Two unequal rooms joined by two doors

The hard box 0 < x < 13, 0 < y < 7 has a thin hard wall at x = 7, open for 1 < y < 3 and 4 < y < 6. Bound the lowest levels of the continuum −∇².

Bounds, including those on the lowest level's shift, are rounded outwards (lower ones down, upper ones up). Gaps, percentages and the shift come from the printed numbers.

Without the wall, the first levels are 218π²/8281 = 0.2598 and 365π²/8281 = 0.4350. With the doors shut, the first is 2π²/49 = 0.40284. At energy E, the mode sin qy with q = mπ/7 has κ = √(q² − E), and with unit value at the wall and zero at both ends, its slope drops there by D = κ(coth 7κ + coth 6κ).

Weinstein's method lowers the levels by relaxing ψ = 0 on the wall to the single condition ∫gψ dy = 0. Take g = 1 on (0, 0.75), 7 on (0.75, 1), 12 on (3, 3.25), 6 on (3.25, 3.75), 12 on (3.75, 4), 7 on (6, 6.25) and 1 on (6.25, 7), so that G = ∫g sin qy dy = [1 + 6 cos(3q/4) − 7 cos(q) + 12 cos(3q) − 6 cos(13q/4) + 6 cos(15q/4) − 12 cos(4q) + 7 cos(6q) − 6 cos(25q/4) − cos(7q)]/q. At E = 0.376:

m | κ | D | G | G²/D ≤
1 | 0.417827i | −2.464 | 10.4946 | −44.69
3 | 1.1987 | 2.397 | −4.2568 | 7.56
5 | 2.1586 | 4.317 | 10.973 | 27.90
7 | 3.081 | 6.162 | −2.546 | 1.06
9 | 3.9924 | 7.985 | 2.542 | 0.81
11 | 4.8986 | 9.797 | −3.021 | 0.94
13 | 5.802 | 11.60 | −3.627 | 1.14
15 | 6.704 | 13.41 | 1.577 | 0.19
17 | 7.605 | 15.21 | −2.260 | 0.34
19 | 8.505 | 17.01 | 6.384 | 2.40

The modes that the table skips have G = 0. The later terms add at most 2.18, for a total of at most −0.17. A negative total means that the constraint removes the one level below E, so λ₁ ≥ 0.376. From above, let ψ solve −∇²ψ = Eψ in each room. Across the doors it is piecewise linear, with 0 at the ends and 5 at 1.5, 6 at 2, 6 at 2.5, 6 at 4.5, 6 at 5 and 5 at 5.5. Its transform is F = [−10 sin(q) + 8 sin(3q/2) + 2 sin(2q) + 12 sin(5q/2) − 12 sin(3q) − 12 sin(4q) + 12 sin(9q/2) + 2 sin(5q) + 8 sin(11q/2) − 10 sin(6q)]/q². At E = 0.383:

m | κ | D | F | F²D ≤
1 | 0.426121i | −3.3053 | 13.1589 | −572.3
3 | 1.1957 | 2.391 | 5.558 | 73.9
5 | 2.157 | 4.314 | −9.626 | 399.8
7 | 3.080 | 6.160 | 0.811 | 4.1
9 | 3.9915 | 7.983 | 0.700 | 4.0
11 | 4.898 | 9.796 | 0.331 | 1.1
13 | 5.801 | 11.60 | 1.779 | 36.8
15 | 6.703 | 13.41 | −1.336 | 24.0
17 | 7.604 | 15.21 | −0.139 | 0.3
19 | 8.505 | 17.01 | −0.157 | 0.5

The modes that the table skips have F = 0. The later terms add at most 10.5, for a total of at most −17.3. This has the sign of ∫|∇ψ|² − Eψ², so λ₁ ≤ 0.383. With several functions of each kind the sums become matrices, whose negative eigenvalues count the levels. The first row below starts afresh, with a constant g on each piece of wall and a single hat function in each door, and later rows subdivide these, most finely near the wall's tips.

functions g, ψ | λ₁ | λ₂ | λ₃ | λ₄ | λ₁'s gap/shift | time
3, 2 | 0.372 to 0.387 | 0.4513 to 0.4590 | 0.897 to 0.944 | 0.924 to 0.974 | 61% | 0.2 s
10, 10 | 0.3762 to 0.3803 | 0.4529 to 0.4549 | 0.909 to 0.922 | 0.9510 to 0.9596 | 17% | 0.2 s
20, 18 | 0.3776 to 0.3788 | 0.4536 to 0.4542 | 0.9136 to 0.9169 | 0.9544 to 0.9568 | 4.9% | 0.3 s
44, 38 | 0.378142 to 0.378230 | 0.4538 to 0.4539 | 0.9150 to 0.9153 | 0.9554 to 0.9557 | 0.36% | 0.6 s

The shift of λ₁ from the shut room is 0.02461 to 0.02470, and the table divides by the first. That is 17% of what removing the wall would give, with 57% of it open.